Order of two Bloch levels at Γ in a base-centred orthorhombic lattice with space group C222₁

A particle in the infinite continuum has H = −∇² + V, with

V = C₁ + 0.8 C₂ − 0.8 C₃
C₁ = cos x sin y sin z
C₂ = sin x cos y cos z
C₃ = sin 2x cos z

The coordinates are the phases bᵢ·r of the conventional cell's reciprocal basis, so ∇² = ∂x² + 1.5∂y² + 2∂z², with energies in units of ħ²b₁²/2m. Reciprocal vectors G = (h, j, l) have integer entries with h + j even, and |G|² = h² + 1.5j² + 2l².

At Bloch vector k = (0, 0, 0), sector A is odd under (x, y, z) → (−x, −y, z + π) and (−x, y, −z + π). Sector B is even under (−x, y, −z + π), and odd under (−x, −y, z + π). Bound their lowest levels, E_A and E_B, and Δ = E_B − E_A.

Bounds are rounded outwards (lower ones down, upper ones up). Percentages, and bounds on Δ for this V, come from the printed numbers.

Term by term V ≥ −(1×1 + 0.8×1 + 0.8×1) = −2.6, and subdividing the cell proves V ≥ v = −1.41.

Sector A has symmetrized waves of kinetic energy 2, 2.5, 4, …, of which twelve are needed.

function | kinetic energy t | mean square
f₁ = cos z | 2 | 1/2
f₂ = sin x cos y | 2.5 | 1/4
f₃ = sin 2x | 4 | 1/2
f₄ = cos x cos y cos z | 4.5 | 1/8
f₅ = cos 2x cos z | 6 | 1/4
f₆ = cos 2y cos z | 8 | 1/4
f₇ = cos x sin y sin 2z | 10.5 | 1/8
f₈ = sin x cos y cos 2z | 10.5 | 1/8
f₉ = cos 2x cos 2y cos z | 12 | 1/8
f₁₀ = sin 2x sin 2y sin z | 12 | 1/8
f₁₁ = sin 2x cos 2z | 12 | 1/4
f₁₂ = cos 3x cos y cos z | 12.5 | 1/8

C₁f₁ = (1/2) f₇
C₂f₁ = (1/2) f₂ + (1/2) f₈
C₃f₁ = (1/2) f₃ + (1/2) f₁₁
Vf₁ = 0.4 f₂ − 0.4 f₃ + 0.5 f₇ + 0.4 f₈ − 0.4 f₁₁
C₁f₂ = (1/4) f₁₀
C₂f₂ = (1/4) f₁ − (1/4) f₅ + (1/4) f₆ − (1/4) f₉
C₃f₂ = (1/2) f₄ − (1/2) f₁₂
Vf₂ = 0.2 f₁ − 0.4 f₄ − 0.2 f₅ + 0.2 f₆ − 0.2 f₉ + 0.25 f₁₀ + 0.4 f₁₂

So f₁ has energy θ = 2, and squared couplings (after normalization) w₂ = 0.4²/2 = 0.08, w₃ = 0.4² = 0.16, w₇ = 0.5²/4 = 0.0625, w₈ = 0.4²/4 = 0.04 and w₁₁ = 0.4²/2 = 0.08. Orthogonal to f₁ and f₂, H ≥ t + v ≥ 4 − 1.41 = 2.59. So E = 1.68 is a lower bound if the Schur complement of H − E on f₁ and f₂ is nonnegative. Each other function lowers that by at most the product of its couplings over t + v − E, which leaves 1/2 × [[a, b], [b, c]], with
a = 0.32 − 0.16/0.91 − 0.1025/7.41 − 0.08/8.91 ≥ 0.121
c = 0.41 − 0.04/1.41 − 0.02/2.91 − 0.02/4.91 − 0.025625/8.91 − 0.04/9.41 ≥ 0.363
b = 0.2
As a > 0 and ac ≥ b², E_A ≥ 1.68. From above, f₁ + u f₂ has energy (2 + 0.4 u + 1.25 u²)/(1 + 0.5 u²), and u = −0.64 gives E_A ≤ 1.88.

Sector B starts at t = 2, 2.5, 4.5, …, of which eleven are needed.

function | t | mean square
g₁ = sin z | 2 | 1/2
g₂ = cos x sin y | 2.5 | 1/4
g₃ = sin x sin y cos z | 4.5 | 1/8
g₄ = cos 2x sin z | 6 | 1/4
g₅ = cos 2y sin z | 8 | 1/4
g₆ = sin x cos y sin 2z | 10.5 | 1/8
g₇ = cos x sin y cos 2z | 10.5 | 1/8
g₈ = sin 2x sin 2y cos z | 12 | 1/8
g₉ = cos 2x cos 2y sin z | 12 | 1/8
g₁₀ = sin 2x sin 2z | 12 | 1/4
g₁₁ = sin 3x sin y cos z | 12.5 | 1/8

C₁g₁ = (1/2) g₂ − (1/2) g₇
C₂g₁ = (1/2) g₆
C₃g₁ = (1/2) g₁₀
Vg₁ = 0.5 g₂ + 0.4 g₆ − 0.5 g₇ − 0.4 g₁₀
C₁g₂ = (1/4) g₁ + (1/4) g₄ − (1/4) g₅ − (1/4) g₉
C₂g₂ = (1/4) g₈
C₃g₂ = (1/2) g₃ + (1/2) g₁₁
Vg₂ = 0.25 g₁ − 0.4 g₃ + 0.25 g₄ − 0.25 g₅ + 0.2 g₈ − 0.25 g₉ − 0.4 g₁₁

Here θ = 2, and w₂ = 0.5²/2 = 0.125, w₆ = 0.4²/4 = 0.04, w₇ = 0.5²/4 = 0.0625 and w₁₀ = 0.4²/2 = 0.08. Keeping g₁ and g₂, with E = 1.77 below 4.5 − 1.41:
a = 0.23 − 0.1025/7.32 − 0.08/8.82 ≥ 0.206
c = 0.365 − 0.04/1.32 − 0.03125/2.82 − 0.03125/4.82 − 0.025625/8.82 − 0.04/9.32 ≥ 0.309
b = 0.25
As a > 0 and ac ≥ b², E_B ≥ 1.77. From above, g₁ + u g₂ has energy (2 + 0.5 u + 1.25 u²)/(1 + 0.5 u²), and u = −0.73 gives E_B ≤ 1.82.

So far −0.11 ≤ Δ ≤ 0.14, which leaves the order open. Now let P project on a sector's n functions of least kinetic energy, listed above or not. Ritz's upper bound ignores the rest. Schur's lower bound keeps the couplings to them, but lowers V to −1.41 among them. Aronszajn's lowers W = V + 1.41 ≥ 0 to WP(PWP)⁻¹PW, and also bounds the second level, which Temple's inequality needs.

sector | n | Ritz (upper) | Schur | Aronszajn | Temple | (upper − best lower)/splitting | time
A | 1 | 2.00 | 0.99 | 1.06 | no bound | 1.4×10⁴% | 4 ms
A | 3 | 1.811 | 1.767 | 1.771 | 1.495 | 609% | 3 ms
A | 7 | 1.801 | 1.776 | 1.777 | 1.547 | 365% | 5 ms
A | 16 | 1.78033 | 1.78005 | 1.78005 | 1.77503 | 4.3% | 6 ms
A | 38 | 1.780086 | 1.780075 | 1.780075 | 1.779723 | 0.17% | 6 ms
A | 86 | 1.78007570 | 1.78007568 | 1.78007568 | 1.78007481 | 0.00030% | 17 ms
B | 1 | 2.00 | 0.96 | 1.04 | −0.90 | 1.5×10⁴% | 5 ms
B | 4 | 1.811 | 1.781 | 1.782 | 1.557 | 441% | 5 ms
B | 11 | 1.797 | 1.785 | 1.785 | 1.677 | 183% | 6 ms
B | 26 | 1.786675 | 1.786645 | 1.786646 | 1.785946 | 0.44% | 6 ms
B | 58 | 1.7866489 | 1.7866477 | 1.7866477 | 1.7866071 | 0.018% | 11 ms
B | 130 | 1.78664782 | 1.78664781 | 1.78664781 | 1.78664779 | 0.00015% | 34 ms

Hence 0.00657211 ≤ Δ ≤ 0.00657214, and A is lower. Among all the levels at this k (uncertified), E_A is band 2 and E_B is band 3.

First-order perturbation theory gives Δ = 0, missing the splitting. Second order gives 2 − 0.08/0.5 − 0.16/2 − 0.1025/8.5 − 0.08/10 ≈ 1.7399 for A, which is provably too low, by about 611% of |Δ|. For B it gives 2 − 0.125/0.5 − 0.1025/8.5 − 0.08/10 ≈ 1.7299, which is provably too low, by about 863% of |Δ|.

With λV in place of V, the two unrounded second-order sums predict Δ ≈ −0.01 λ².

λ | predicted | certified Δ
−1 | −0.0100 | [0.00657, 0.00658]
0.25 | −0.000625 | [−0.000496, −0.000495]
0.5 | −0.00250 | [−0.000781, −0.000780]
1 | −0.0100 | [0.00657, 0.00658]
2 | −0.0400 | [0.0633, 0.0634]
4 | −0.160 | [0.284, 0.285]

By continuity the two levels cross between λ = 0.5 and 1.